A lower bound from overlapping impurity models for an acyclic C₁₃H₁₅ non-Kekulé triradical in the Hubbard model

The molecule is C₁₃H₁₅, with the SMILES [CH2]C=CC(=CC=C)C=C([CH2])C([CH2])=C. Its 13 carbons, numbered in that order, have one π orbital each, and the 12 bonds are 1–2–…–7, 8–9–10, 11–12, 4–8, 9–11 and 11–13. The Hamiltonian is H = −t Σ hᵢⱼ + U Σ nᵢ↑nᵢ↓, where hᵢⱼ = Σσ (c†ᵢσ cⱼσ + h.c.) hops along a bond. Here t = 1 and U = 3, so energies are in units of t.

We bound E₀, the lowest energy of this finite lattice model with 13 π electrons, by writing H as small impurity models plus free electrons.

Bounds are rounded outwards (lower ones down, upper ones up). Gaps and their percentages come from the printed numbers.

The Hückel levels are ±2.175, ±1.848, ±1.414, ±1.126, ±0.765 and 0 (three times), so 13 free electrons leave an open shell, with three in the three orbitals at 0. The best determinant found gives −7.013 and a matrix-product state of bond dimension 320 gives E₀ ≤ −8.045. The difference, 1.032, serves as the correlation energy.

Let P be the spin-summed density matrix of free electrons at a temperature τ. For τ = 0.7, the best of seven tried for single atoms, the chemical potential is 0.00 and the occupations, each rounded from its full value, are 1.91, 1.87, 1.77, 1.67, 1.50, 1.00 (×3), 0.50, 0.33, 0.23, 0.13 and 0.09. In P, atom i is tied to just one other orbital, its bath fᵢ ∝ Σ Pᵢⱼcⱼ over j ≠ i. Since 3n↑n↓ = 1.5(n − 1)² + 1.5(n − 1), we take from H, for each atom, the two-orbital piece 1.5(nᵢ − 1)² − vΣσ(c†ᵢσfᵢσ + h.c.), with fᵢ normalized. What remains has no interaction, and the lowest energies of all the parts add up to a lower bound, although the fᵢ overlap. A piece's lowest energy is 0.75 − √(0.5625 + 4v²). Below, fᵢ is row i of 100P, rounded and without its smallest entries, for the first of the equivalent atoms; v is tuned; and the slack is the piece's mean in the symmetry-averaged trial state less its bound.

atoms | fᵢ ∝ | v | energy ≥ | slack
1, 7 | 55c₂ − 6c₄ | 0.37 | −0.3037 | 0.082
2, 6 | 55c₁ + 49c₃ − 5c₅ − 5c₈ | 0.73 | −0.8914 | 0.083
3, 5 | 49c₂ + 45c₄ − 5c₆ − 4c₉ | 0.47 | −0.4526 | 0.157
4 | 46c₈ + 45c₃ + 45c₅ − 6c₁ − 6c₇ − 5c₁₀ − 4c₁₁ | 0.69 | −0.8207 | 0.112
8 | 46c₄ + 46c₉ − 5c₂ − 5c₆ − 5c₁₂ − 5c₁₃ | 0.46 | −0.4370 | 0.155
9 | 51c₁₀ + 46c₈ + 39c₁₁ − 4c₃ − 4c₅ | 0.76 | −0.9450 | 0.113
10 | 51c₉ − 6c₁₂ − 6c₁₃ − 5c₄ | 0.33 | −0.2491 | 0.092
11 | 50c₁₂ + 50c₁₃ + 39c₉ − 4c₄ | 0.84 | −1.0899 | 0.108
12, 13 | 50c₁₁ − 6c₁₀ − 5c₈ | 0.35 | −0.2760 | 0.108

The 13 pieces add up to at least −7.3891. H's one-body matrix less theirs has eigenvalues e = ±0.672, ±0.343, ±0.125, ±0.047, ±0.003 and 0 (three times), and the remainder is Σ e(n − 1) over those orbitals. With 13 electrons Σ e(n − 1) is at least −2.380, so E₀ ≥ −2.38 − 7.3891 = −9.7691. The 13 pieces' slacks add up to 1.440, which is 84% of the 1.7241 between this and the upper bound.

With P unrounded, τ sets how far the baths reach. A piece can also be a bond with its baths (orthogonalized to it and each other), any one-body terms and tuned shares of U. Each bound is found and verified in about 0.2 s for atoms and 0.8 s for bonds, and gaps are shares of the correlation energy.

τ | neighbours' share of Σ Pᵢⱼ², i ≠ j | E₀ ≥ from 13 atoms | gap | E₀ ≥ from 12 bonds | gap
0.1 | 93% | −10.127 | 202% | −8.955 | 88%
0.2 | 94% | −10.076 | 197% | −8.918 | 85%
0.3 | 95% | −9.960 | 186% | −8.828 | 76%
0.5 | 97% | −9.795 | 170% | −8.654 | 59%
0.7 | 99% | −9.776 | 168% | −8.575 | 51%
1 | 99.5% | −9.833 | 173% | −8.561 | 50%
2 | >99.9% | −9.966 | 186% | −8.679 | 61%

At τ = 1, the 14 connected triples with their baths (up to six orbitals, 23 s) give E₀ ≥ −8.282, a gap of 23%. Without baths, the bounds and gaps are −14.658 (641%) for atoms, −12.262 (409%) for bonds, −9.928 (182%) for triples and −8.669 (60%) for connected sets of four. At best, −8.282 ≤ E₀ ≤ −8.045. At other U, the best of those temperatures give:

U | best determinant | E₀ ≤ | τ | E₀ ≥ from atoms | gap | τ | E₀ ≥ from bonds | gap
1 | −11.755 | −11.956 | 0.2 | −12.741 | 391% | 0.3 | −12.209 | 126%
2 | −9.099 | −9.764 | 0.5 | −11.142 | 207% | 0.7 | −10.205 | 66%
4 | −5.569 | −6.728 | 1 | −8.606 | 162% | 1 | −7.254 | 45%
8 | −2.945 | −3.867 | 2 | −5.467 | 174% | 2 | −4.277 | 44%